Li₃H⁹⁺ as an irregular planar cluster: a lower bound from the local energy, built term by term

An electron moves around these fixed nuclei, with positions (x, y, z) in bohr:
  1: charge 1 at (−1.6, −0.2, 0)
  2: charge 3 at (−0.4, −0.9, 0)
  3: charge 3 at (−0.6, 0.8, 0)
  4: charge 3 at (1, 0, 0)
E is the ground-state energy. In atomic units, without the constant repulsion between the nuclei, H = −∇²/2 + V, where V is the sum over the nuclei of −(charge)/(distance from the nucleus). Write Δ for ∇².
A variational calculation with many Gaussians gives E ≈ −9.104 (computed). The task is to prove a lower bound without a basis set.

Terms that are alike share a coefficient, and are written as sums:
  Σ is over all the nuclei
  Σ_A is over nucleus 1
  Σ_B is over nucleus 2
  Σ_C is over nucleus 3
  Σ_D is over nucleus 4
  Σ_K is over the pair (1, 2), 1.4 apart
  Σ_L is over the pair (1, 3), 1.4 apart
  Σ_M is over the pair (2, 4), 1.7 apart
  Σ_N is over the pair (2, 3), 1.7 apart
  Σ_O is over the pair (3, 4), 1.8 apart
  Σ_U is over the triple (2, 3, 4)
Inside a sum, a, b and d are the electron's distances from the first, second and third nucleus. So |∇a| = 1 and Δa = 2/a, and c = ∇a·∇b is the cosine of the angle between the directions to the two nuclei. Also r² = x² + y² + z².

The local energy of φ = exp(−S) is
  W = Hφ/φ = V + ΔS/2 − |∇S|²/2.
For any state ψ, integration by parts gives ⟨ψ|H − W|ψ⟩ = ∫|∇ψ − ψ∇φ/φ|²/2 ≥ 0, so E ≥ inf W (Barta's inequality). Here S must be finite inside the region. It may have cusps, but no kink across a surface, which would add a delta function to W. W is concave in the coefficients of S, so optimizing them is a convex problem with one constraint for each configuration, and only a few constraints are active. Adding a multiple of f to S changes W at the rate Δf/2 − ∇S·∇f. It can raise the best bound by at most its coefficient times the sum of these rates, weighted by the active constraints' Lagrange multipliers. Limits are for ε → 0⁺. Where W diverges, the constraint is that its leading coefficient is not negative, and the rates are those of that coefficient. The rates use the printed coefficients. Multipliers and optimized values are only computed. The multipliers add up to 1, apart from those where W diverges, and negligible ones are left out. “Proved” means that W ≥ the bound was verified for all configurations by interval arithmetic on boxes, with 1/r as a coordinate far away, and with each pole bounded through its coefficient. Proved bounds are rounded down, and the gaps and their percentages come from the bounds and E as printed.

Start with S = α Σ_A(a) + β Σ_B(a) + γ Σ_C(a) + δ Σ_D(a), a product of orbitals on all the nuclei. W's poles at the nuclei must not be negative, so α ≥ 1, β ≥ 3, γ ≥ 3 and δ ≥ 3. But far away all the ∇a are parallel, so |∇S|² tends to at least 100, and the best bound is only −50. S needs each cusp only near its own nucleus.

Each new term comes from a scan of simple ones, with additive constants sized from the variational calculation. Every candidate in turn is added, with all the coefficients roughly optimized, and one is picked by how close its bound comes to the computed E, with a penalty for a long formula. The other candidates shown are sampled afterwards, favouring those that gain, but leaving out any that beat it or nearly tie. Pairs of the candidates shown are tried too, though some may be skipped. A pair is kept only if it looks clearly better than those tried that include the term picked and have no tiny coefficient. The search also tries dropping a term that it added earlier. These tries are reported only when they are adopted.

Round 1. About 420 candidates are tried for a term ηf, including these:
  f = z²/(0.2 + r²)², Δf = 2/(0.2 + r²)² − 28z²/(0.2 + r²)³ + 24r²z²/(0.2 + r²)⁴.
  f = z²/(1 + r²)², Δf = 2/(1 + r²)² − 28z²/(1 + r²)³ + 24r²z²/(1 + r²)⁴.
  f = Σ_M((a − b)²/(a + b)²), Δf = Σ_M(4(a − b)/(a(a + b)²) − 4(a − b)/(b(a + b)²) + 4(1 − c)/(a + b)² − 4(a − b)²/(a(a + b)³) − 4(a − b)²/(b(a + b)³) + 12(1 + c)(a − b)²/(a + b)⁴).
  f = Σ_K(1/(1 + ab)), Δf = Σ_K(−2a/(b(1 + ab)²) − 2b/(a(1 + ab)²) − 2c/(1 + ab)² + 2a²/(1 + ab)³ + 2b²/(1 + ab)³ + 4abc/(1 + ab)³).
  f = Σ_N(ab/(a + b)), Δf = Σ_N(2a/(b(a + b)) + 2b/(a(a + b)) + 2c/(a + b) − 2a(2 + c)/(a + b)² − 2b(2 + c)/(a + b)² + 4ab(1 + c)/(a + b)³).
  f = ln(0.1 Σ_A(exp(−1.5a)) + Σ_B(exp(−1.5a)) + Σ_C(exp(−1.5a)) + Σ_D(exp(−1.5a))).
With all the coefficients optimized again:
  f | best η | bound
  z²/(0.2 + r²)² | no gain (meaning under about 1% of what is left to gain)
  z²/(1 + r²)² | no gain
  Σ_M((a − b)²/(a + b)²) | −1.9 | −27.9
  Σ_K(1/(1 + ab)) | −0.79 | −35.3
  Σ_N(ab/(a + b)) | 6.9 | −12.5
  ln(0.1 Σ_A(exp(−1.5a)) + Σ_B(exp(−1.5a)) + Σ_C(exp(−1.5a)) + Σ_D(exp(−1.5a))) | −2.4 | −9.6
Keep ln(0.1 Σ_A(exp(−1.5a)) + Σ_B(exp(−1.5a)) + Σ_C(exp(−1.5a)) + Σ_D(exp(−1.5a))), so that S = α Σ_A(a) + β Σ_B(a) + γ Σ_C(a) + δ Σ_D(a) + η ln(0.1 Σ_A(exp(−1.5a)) + Σ_B(exp(−1.5a)) + Σ_C(exp(−1.5a)) + Σ_D(exp(−1.5a))).
With η = −2.4, δ = −0.08, γ = −0.04, β = 0.06 and α = 0.02, E ≥ −9.59 is proved, which leaves a gap of 0.49 to the computed E.
At the optimum, the active constraints are:
  (1) (−0.375, −0.862, 0.326), 0.33 from nucleus 2: multiplier 0.94
  (2) (−0.49, 0.96, 0), 0.19 from nucleus 3: multiplier 0.06
  (3) (ε − 1.6, −0.2, 0), on nucleus 1: εW → α − 0.412η − 1 (to three digits), multiplier 0.22

Round 2. About 410 candidates are tried for a term ζf, including these:
  f = Σ_O((a − b)³), Δf = Σ_O(−6a²/b + 30a + 6b²/a − 30b − 12ac + 12bc).
  f = ln(Σ_A(exp(−4a)) + 5 Σ_B(exp(−4a)) + Σ_C(exp(−4a)) + Σ_D(exp(−4a))).
  f = ln(Σ_A(exp(−3a)) + 2 Σ_B(exp(−3a)) + Σ_C(exp(−3a)) + Σ_D(exp(−3a))).
  f = ln(Σ(1/(2 + a)²)), for which, with m for the sum, ∇m = Σ((−2/(2 + a)³)∇a), Δm = Σ(6/(2 + a)⁴ − 4/(a(2 + a)³)) and Δf = Δm/m − |∇m|²/m².
  f = ln(Σ(exp(−3a))), for which, with m for the sum, ∇m = Σ((−3 exp(−3a))∇a), Δm = Σ((9 − 6/a) exp(−3a)) and Δf = Δm/m − |∇m|²/m².
  f = Σ_L(ab/(2 + a + b)), Δf = Σ_L(2a/(b(2 + a + b)) + 2b/(a(2 + a + b)) + 2c/(2 + a + b) − 2a(2 + c)/(2 + a + b)² − 2b(2 + c)/(2 + a + b)² + 4ab(1 + c)/(2 + a + b)³).
With all the coefficients optimized again:
  f | rates at (1), (2), (3) | weighted sum | best ζ | bound
  Σ_O((a − b)³) | 0.18, 2.1, 0 | 0.30 | no gain
  ln(Σ_A(exp(−4a)) + 5 Σ_B(exp(−4a)) + Σ_C(exp(−4a)) + Σ_D(exp(−4a))) | −0.36, −7.2, −3.9 | −1.6 | −0.14 | −9.41
  ln(Σ_A(exp(−3a)) + 2 Σ_B(exp(−3a)) + Σ_C(exp(−3a)) + Σ_D(exp(−3a))) | −0.036, −5.1, −2.9 | −0.98 | −0.30 | −9.39
  ln(Σ(1/(2 + a)²)) | 0.25, −0.19, −0.53 | 0.11 | 0.80 | −9.53
  ln(Σ(exp(−3a))) | 0.21, −5.2, −2.9 | −0.75 | −0.32 | −9.45
  Σ_L(ab/(2 + a + b)) | −0.072, 0.71, 0.41 | 0.065 | 0.28 | −9.58
Keep ln(Σ_A(exp(−3a)) + 2 Σ_B(exp(−3a)) + Σ_C(exp(−3a)) + Σ_D(exp(−3a))), so that S = α Σ_A(a) + β Σ_B(a) + γ Σ_C(a) + δ Σ_D(a) + η ln(0.1 Σ_A(exp(−1.5a)) + Σ_B(exp(−1.5a)) + Σ_C(exp(−1.5a)) + Σ_D(exp(−1.5a))) + ζ ln(Σ_A(exp(−3a)) + 2 Σ_B(exp(−3a)) + Σ_C(exp(−3a)) + Σ_D(exp(−3a))).
With ζ = −0.3, η = −1.65, δ = −0.02, γ = 0.04, β = 0.09 and α = 0.01, E ≥ −9.4 is proved, which leaves a gap of 0.30.
At the optimum, the active constraints are:
  (1) (−0.44, −0.91, 0.33), 0.33 from nucleus 2: multiplier 0.71
  (2) (−0.09, 0.08, 0), 0.88 from nucleus 3: multiplier 0.24
  (3) (−0.56, 0.99, 0), 0.19 from nucleus 3: multiplier 0.04
  (4) (1.07, 0.01, 0), 0.071 from nucleus 4: multiplier 0.01

Round 3. About 410 candidates are tried for a term κf, including these:
  f = ln(Σ(exp(−6a))), for which, with m for the sum, ∇m = Σ((−6 exp(−6a))∇a), Δm = Σ((36 − 12/a) exp(−6a)) and Δf = Δm/m − |∇m|²/m².
  f = Σ_N(ln(1 + ab)), Δf = Σ_N(2a/(b(1 + ab)) + 2b/(a(1 + ab)) + 2c/(1 + ab) − a²/(1 + ab)² − b²/(1 + ab)² − 2abc/(1 + ab)²).
  f = y²/(0.2 + r²), Δf = 2/(0.2 + r²) − 14y²/(0.2 + r²)² + 8r²y²/(0.2 + r²)³.
  f = xy/(1 + r²), Δf = 8r²xy/(1 + r²)³ − 14xy/(1 + r²)².
  f = ln(Σ_A(exp(−1.5a)) + Σ_B(exp(−1.5a)) + Σ_C(exp(−1.5a)) + 5 Σ_D(exp(−1.5a))).
  f = ln(1 + r²), Δf = 6/(1 + r²) − 4r²/(1 + r²)².
  f = ln(Σ(1/(2 + a))), for which, with m for the sum, ∇m = Σ((−1/(2 + a)²)∇a), Δm = Σ(2/(2 + a)³ − 2/(a(2 + a)²)) and Δf = Δm/m − |∇m|²/m².
With all the coefficients optimized again:
  f | rates at (1), (2), (3), (4) | weighted sum | best κ | bound
  ln(Σ(exp(−6a))) | 0.37, 9.9, −11, −64 | 1.6 | 0.0054 | −9.383
  Σ_N(ln(1 + ab)) | −0.70, 0.47, 1.6, −2.2 | −0.34 | −0.11 | −9.363
  y²/(0.2 + r²) | −0.081, 3.6, −2.7, 0.74 | 0.71 | 0.013 | −9.381
  xy/(1 + r²) | −0.44, 0.037, 0.46, −0.26 | −0.29 | −0.043 | −9.376
  ln(Σ_A(exp(−1.5a)) + Σ_B(exp(−1.5a)) + Σ_C(exp(−1.5a)) + 5 Σ_D(exp(−1.5a))) | 0.92, −0.72, −0.55, −15 | 0.31 | 0.65 | −9.298
  ln(1 + r²) | −0.65, 3.0, −1.8, −2.5 | 0.16 | 0.075 | −9.380
  ln(Σ(1/(2 + a))) | 0.15, −0.17, 0.11, −1.6 | 0.054 | 2.3 | −9.314
Keep ln(Σ_A(exp(−1.5a)) + Σ_B(exp(−1.5a)) + Σ_C(exp(−1.5a)) + 5 Σ_D(exp(−1.5a))), so that S = α Σ_A(a) + β Σ_B(a) + γ Σ_C(a) + δ Σ_D(a) + η ln(0.1 Σ_A(exp(−1.5a)) + Σ_B(exp(−1.5a)) + Σ_C(exp(−1.5a)) + Σ_D(exp(−1.5a))) + ζ ln(Σ_A(exp(−3a)) + 2 Σ_B(exp(−3a)) + Σ_C(exp(−3a)) + Σ_D(exp(−3a))) + κ ln(Σ_A(exp(−1.5a)) + Σ_B(exp(−1.5a)) + Σ_C(exp(−1.5a)) + 5 Σ_D(exp(−1.5a))).
With κ = 0.6, ζ = −0.18, η = −2.5, δ = 0.27, γ = −0.154, β = −0.15 and α = 0.246, E ≥ −9.303 is proved, which leaves a gap of 0.20.
At the optimum, the active constraints are:
  (1) (−0.26, −0.77, 0.39), 0.43 from nucleus 2: multiplier 0.53
  (2) (0.03, −0.01, 0.25), 1.0 from nuclei 2 and 4: multiplier 0.18
  (3) (−1.04, −0.81, 0), 0.65 from nucleus 2: multiplier 0.15
  (4) (−0.41, −1.03, 0), 0.13 from nucleus 2: multiplier 0.11
  (5) (−0.63, 0.91, 0), 0.11 from nucleus 3: multiplier 0.03

Round 4. About 400 candidates are tried for a term νf, including these:
  f = Σ_U(abd/(a + b + d)³).
  f = x²/(1 + r²)², Δf = 2/(1 + r²)² − 28x²/(1 + r²)³ + 24r²x²/(1 + r²)⁴.
  f = ln(Σ(exp(−1.5a))), for which, with m for the sum, ∇m = Σ((−1.5 exp(−1.5a))∇a), Δm = Σ((2.25 − 3/a) exp(−1.5a)) and Δf = Δm/m − |∇m|²/m².
  f = ln(Σ(exp(−3a))).
  f = Σ_M((a − b)⁴), Δf = Σ_M(8(a − b)³/a − 8(a − b)³/b + 24(1 − c)(a − b)²).
One more from the sample is left out, because its weighted sum of rates is unreliable.
With all the coefficients optimized again:
  f | rates at (1), (2), (3), (4), (5) | weighted sum | best ν | bound
  Σ_U(abd/(a + b + d)³) | −0.052, −0.049, −0.034, 0.18, 0.24 | −0.014 | −0.97 | −9.289
  x²/(1 + r²)² | 0.36, 0.86, −0.31, 0.26, 0.22 | 0.33 | 0.18 | −9.251
  ln(Σ(exp(−1.5a))) | 0.92, 0.031, 0.42, −4.2, −5.6 | −0.074 | no gain
  ln(Σ(exp(−3a))) | 1.83, 2.04, 2.87, −12.2, −15.4 | −0.036 | no gain
  Σ_M((a − b)⁴) | 23, 0.0051, −12, −89, 0.0090 | 0.60 | no gain
Keep x²/(1 + r²)², so that S = α Σ_A(a) + β Σ_B(a) + γ Σ_C(a) + δ Σ_D(a) + η ln(0.1 Σ_A(exp(−1.5a)) + Σ_B(exp(−1.5a)) + Σ_C(exp(−1.5a)) + Σ_D(exp(−1.5a))) + ζ ln(Σ_A(exp(−3a)) + 2 Σ_B(exp(−3a)) + Σ_C(exp(−3a)) + Σ_D(exp(−3a))) + κ ln(Σ_A(exp(−1.5a)) + Σ_B(exp(−1.5a)) + Σ_C(exp(−1.5a)) + 5 Σ_D(exp(−1.5a))) + νx²/(1 + r²)².
With ν = 0.18, κ = 0.6, ζ = −0.21, η = −2.45, δ = 0.285, γ = −0.19, β = −0.183 and α = 0.3, E ≥ −9.255 is proved, which leaves a gap of 0.15.
At the optimum, the active constraints with the largest multipliers are:
  (1) (−0.14, −0.85, 0.37), 0.45 from nucleus 2: multiplier 0.36
  (2) (−0.75, −0.58, 0.12), 0.49 from nucleus 2: multiplier 0.23
  (3) (1.02, 0.07, 0.39), 0.40 from nucleus 4: multiplier 0.13
  (4) (0.18, −0.08, 0.37), 0.90 from nucleus 4: multiplier 0.12

Round 5. About 400 candidates are tried for a term τf, including these:
  f = Σ_L(ab/(0.2 + a + b)), Δf = Σ_L(2a/(b(0.2 + a + b)) + 2b/(a(0.2 + a + b)) + 2c/(0.2 + a + b) − 2a(2 + c)/(0.2 + a + b)² − 2b(2 + c)/(0.2 + a + b)² + 4ab(1 + c)/(0.2 + a + b)³).
  f = Σ_D(a²/(0.5 + a)), Δf = Σ_D(6/(0.5 + a) − 6a/(0.5 + a)² + 2a²/(0.5 + a)³).
  f = Σ_O((a − b)³).
  f = Σ_K((a − b)²/(a + b)²), Δf = Σ_K(4(a − b)/(a(a + b)²) − 4(a − b)/(b(a + b)²) + 4(1 − c)/(a + b)² − 4(a − b)²/(a(a + b)³) − 4(a − b)²/(b(a + b)³) + 12(1 + c)(a − b)²/(a + b)⁴).
  f = Σ_L((a − b)²), Δf = Σ_L(12 − 4a/b − 4b/a − 4c).
  f = Σ_D(a²/(2 + a)), Δf = Σ_D(6/(2 + a) − 6a/(2 + a)² + 2a²/(2 + a)³).
With all the coefficients optimized again:
  f | best τ | bound
  Σ_L(ab/(0.2 + a + b)) | no gain
  Σ_D(a²/(0.5 + a)) | 0.34 | −9.240
  Σ_O((a − b)³) | 0.0033 | −9.245
  Σ_K((a − b)²/(a + b)²) | 0.014 | −9.246
  Σ_L((a − b)²) | no gain
  Σ_D(a²/(2 + a)) | 0.48 | −9.229
Keep Σ_D(a²/(2 + a)), so that S = α Σ_A(a) + β Σ_B(a) + γ Σ_C(a) + δ Σ_D(a) + η ln(0.1 Σ_A(exp(−1.5a)) + Σ_B(exp(−1.5a)) + Σ_C(exp(−1.5a)) + Σ_D(exp(−1.5a))) + ζ ln(Σ_A(exp(−3a)) + 2 Σ_B(exp(−3a)) + Σ_C(exp(−3a)) + Σ_D(exp(−3a))) + κ ln(Σ_A(exp(−1.5a)) + Σ_B(exp(−1.5a)) + Σ_C(exp(−1.5a)) + 5 Σ_D(exp(−1.5a))) + νx²/(1 + r²)² + τ Σ_D(a²/(2 + a)).
With τ = 0.48, ν = 0.24, κ = 0.67, ζ = −0.17, η = −2.66, δ = 0.02, γ = −0.271, β = −0.276 and α = 0.39, E ≥ −9.235 is proved, which leaves a gap of 0.13.

So far, S = 0.39 Σ_A(a) − 0.276 Σ_B(a) − 0.271 Σ_C(a) + 0.02 Σ_D(a) − 2.66 ln(0.1 Σ_A(exp(−1.5a)) + Σ_B(exp(−1.5a)) + Σ_C(exp(−1.5a)) + Σ_D(exp(−1.5a))) − 0.17 ln(Σ_A(exp(−3a)) + 2 Σ_B(exp(−3a)) + Σ_C(exp(−3a)) + Σ_D(exp(−3a))) + 0.67 ln(Σ_A(exp(−1.5a)) + Σ_B(exp(−1.5a)) + Σ_C(exp(−1.5a)) + 5 Σ_D(exp(−1.5a))) + 0.24x²/(1 + r²)² + 0.48 Σ_D(a²/(2 + a))
gives E ≥ −9.235. The gap is 1.4% of the binding energy, −E.

The search went further. Those steps are left out, as each gained little or was not proved, but they did lead to a better bound. The best one proved is E ≥ −9.222, which leaves a gap of 0.12, and comes from
  S = 0.38 Σ_A(a) − 0.124 Σ_B(a) − 0.27 Σ_C(a) + 0.115 Σ_D(a) − 2.56 ln(0.1 Σ_A(exp(−1.5a)) + Σ_B(exp(−1.5a)) + Σ_C(exp(−1.5a)) + Σ_D(exp(−1.5a))) − 0.187 ln(Σ_A(exp(−3a)) + 2 Σ_B(exp(−3a)) + Σ_C(exp(−3a)) + Σ_D(exp(−3a))) + 0.67 ln(Σ_A(exp(−1.5a)) + Σ_B(exp(−1.5a)) + Σ_C(exp(−1.5a)) + 5 Σ_D(exp(−1.5a))) + 0.19x²/(1 + r²)² + 0.36 Σ_D(a²/(2 + a)) − 0.3 Σ_N(a/(2 + b)).